Glauber dynamics of the Ising ferromagnet on the two-leg ladder

Every site of the two-leg ladder (each site has 2 leg bonds and 1 rung bond) has a spin + or −. A configuration's weight has a factor 3 per leg bond with equal spins and 2 per rung bond with equal spins. At rate 1 each site is redrawn given the rest. Bound the generator's least nonzero decay rate Δ, for all large periodic systems whose length is a multiple of 6 cells.

All bounds and ranges are rounded outwards (lower limits down, upper ones up). The percentage width comes from the printed bounds.

Dobrushin's bound. A one-site difference between two coupled copies heals at rate 1. It spreads to a neighbour no faster than its influence, the total variation by which it changes that neighbour's law. So Δ ≥ 1 − Σ influence. Throughout, outside neighbours are treated as independent, even if shared or adjacent, which only adds cases. A site's law, as one neighbour (the partner) changes, with one row for each value of its odds:
other neighbours | odds +:− without the partner | P(+) if the partner is +, − | influence
leg bond:
leg +, rung + | 6:1 | 18/19, 2/3 | 16/57
leg +, rung − | 3:2 | 9/11, 1/3 | 16/33
leg −, rung + | 2:3 | 2/3, 2/11 | 16/33
leg −, rung − | 1:6 | 1/3, 1/19 | 16/57
rung bond:
leg ++ | 9:1 | 18/19, 9/11 | 27/209
leg +− | 1:1 | 2/3, 1/3 | 1/3
leg −− | 1:9 | 2/11, 1/19 | 27/209
Here 1 − (2·16/33 + 1·1/3) is −10/33, so it fails.

Pairs. Minus the generator is a sum H of projectors hₓ = 1 − (conditional average over site x), which commute unless adjacent, so H² ≥ H + Σ{h,h′} over bonds. Also {h,h′} ≥ −c(h + h′), with c the two sites' maximal correlation given the rest. The largest distinct values:
bond | their odds without each other | joint weights | c²
leg | 3:2, 3:2 | [[9,2], [2,4]] | 32²/(11·6·11·6) = 256/1089
rung | 1:1, 1:1 | [[2,1], [1,2]] | 3²/(3·3·3·3) = 1/9
So the largest c on each bond equals the largest influence, and this gains nothing on Dobrushin.

Clusters. A semidefinite program shares the products in H² among the bonds and the connected sets of k sites, so that each set's Σb{h,h′} + Σah is ≥ 0 for every boundary. Then Δ ≥ 1 − Σa, summed over the sets that contain a site.
k | shapes | boundary cases | Δ ≥ (each a constant) | Δ ≥ (each a depends on the neighbours) | unknowns in the latter | seconds
2 | 2 | 16 | fails (≈ −0.30) | fails (≈ −0.089) | 14 | 0.01
3 | 2 | 60 | fails (≈ −0.13) | fails (≈ −0.030) | 55 | 0.06
4 | 5 | 173 | fails (≈ −0.050) | 0.00134 | 125 | 1
5 | 6 | 482 | fails (≈ −0.016) | 0.0194 | 264 | 20
Without the positive products of non-neighbours, k = 5 gives none.

Upper bound. Δ ≤ ⟨H²⟩/⟨H⟩ for any test function. Take Σεₓuₓ, with u = 1, −1 on +, − and ε of one sign. With dₓ = hₓuₓ, the ratio is 1 + 2Σ_bonds Re(ε*ε′)⟨dd′⟩/Σ_sites |ε|²⟨d²⟩. Each average lies between its extremes over all boundary conditions of a surrounding patch:
patch | ⟨d²⟩ | ⟨dd′⟩ leg | ⟨dd′⟩ rung | Δ ≤
6 sites (0.01 s) | 0.363 to 0.613 | −0.25 to −0.118 | −0.154 to −0.065 | 0.509
10 sites (0.01 s) | 0.429 to 0.532 | −0.187 to −0.145 | −0.122 to −0.085 | 0.296
14 sites (0.02 s) | 0.458 to 0.501 | −0.176 to −0.158 | −0.11 to −0.095 | 0.180
20 sites (0.5 s) | 0.472 to 0.487 | −0.17 to −0.165 | −0.105 to −0.1 | 0.118
Per cell, the last is 1 + (−4·0.165 − 2·0.1)/(2·0.487). So 0.0194 ≤ Δ ≤ 0.118, a width of 84% of the upper bound.